Ground state of 22 particles with the Riesz repulsion 1/r⁶ in a 3D harmonic trap

22 identical classical particles move in 3 dimensions, each with the energy U = ρ²/2 at distance ρ from the centre. Each of the 231 pairs adds v = 1/r⁶, with r the straight-line distance. Enclose the lowest energy E₀ over all configurations.

Bounds are rounded outwards (lower ones down, upper ones up). Gaps come from the printed bounds.

The tangent in r² at r = 1.85 gives v ≥ 0.099776 − 0.021865r² (rounded outwards). As Σ_pairs r² ≤ 22 Σρ², each particle is left with U − 0.48103ρ² ≥ 0, and E₀ ≥ 23.0.

The best of 600 numerical descents (point group D6h), with its particles grouped by ρ, and with distances and energies from the unrounded positions:
particles | ρ | nearest r | ΣU | Σv within
2 | 0.594 | 1.188 | 0.3530 | 0.3552
6 | 1.461 | 1.376 | 6.4052 | 0.6441
14 | 1.8 to 1.88 | 1.28 to 1.38 | 23.0566 | 2.7381
Pairs between rows add 0.7791 (1 with 2), 1.6359 (1 with 3), 3.7859 (2 with 3). The total, verified and rounded up, gives E₀ ≤ 39.754.

Let K(x, x′) = Σ_m K_m(ρ, ρ′) P_m(cos γ), with Legendre polynomials of the angle γ at the centre. If each K_m is a positive semidefinite form in a few functions of ρ, then Σ_ij K, with i = j included, is a sum of squares. Subtracting it and sharing the one-body terms among the pairs gives E₀ ≥ 231 min [v − 2K(x, x′) + W(x) + W(x′)] with W = [U − K(x, x)]/21. With functions adapted to the trial configuration above, a semidefinite program picks K at sampled positions, and the minimum is then bounded rigorously on small cells, and far out by the growth of U. Its dual, the relaxed optimum, is a pair distribution that no configuration need have. The table gives its (uncertified) particle count and mean ρ in zones cut midway between the rows above, omitting zones with under 0.01 and merging neighbours whose means nearly coincide. Gaps are relative to 22a|v′(a)| = 19.1, with a = 1.38 the median nearest distance.
functions for m = 0, 1, … | relaxed optimum | lower bound | gap | seconds
3 1 1 1 | 17.31 at 1.05, 4.69 at 1.98 | 26.2 | 71% | 4.6
4 2 2 1 1 1 | 3.19 at 0.52, 11.82 at 1.44, 6.99 at 1.83 | 34.04 | 30% | 5.3
5 3 2 2 2 1 1 | 1.48 at 0.35, 8.48 at 1.33, 12.04 at 1.82 | 37.62 | 11% | 6.4
5 4 3 3 2 2 2 1 1 | 2.87 at 0.74, 2.94 at 1.39, 16.19 at 1.77 | 38.978 | 4.1% | 6.3
6 5 4 4 3 3 2 2 2 1 1 0 1 | 2.55 at 0.68, 4.57 at 1.47, 14.88 at 1.79 | 39.252 | 2.6% | 7.1

A harmonic costs nothing on a thin shell where its own sum vanishes. On the trial's largest row, the unrounded angles give Σ_ij P_m(cos γ) = 0, 11.89, 0, 9.81, 0, 9.71, 0, 63.92, 0, 24.91, 0, 4.1 for m = 1 to 12. Of the best kernel's gap of 0.502 (with shares from unrounded values), 16% is the trial's Σ_ij K, led by m = 6 (10%). Passing from sampled positions to whole cells loses 16%, and the rest is pairs above the minimum.

The number n of particles with ρ < 1 is 2 in the trial and 2.55 in the best kernel's relaxed optimum. Once n is fixed, pairs with two, one or no particles there can have separate minima. For n = 2 a new kernel gives 1 × 0.159413 + 40 × 0.169262 + 190 × 0.170385 ≥ 39.303. One more kernel is made for n = 0 to 1 together and one for n = 3 to 22 together (27 s in all), and each n takes the best bound from any kernel, the earlier ones included:
n | E, at least
0 | 39.582
1 | 39.383
2 | 39.303
3 | 39.294
4 | 39.317
5 | 39.343
6 | 39.373
7 | 39.405
8 | 39.440
9 | 39.478
10 | 39.519
11 | 39.563
12 | 39.610
13 | 39.660
14 | 39.712
15 to 22 | 39.768
Bounds above 39.754 rule out all but n = 0 to 14 for a ground state. In all, 39.294 ≤ E₀ ≤ 39.754, a gap of 2.4% against the tangent's 88%.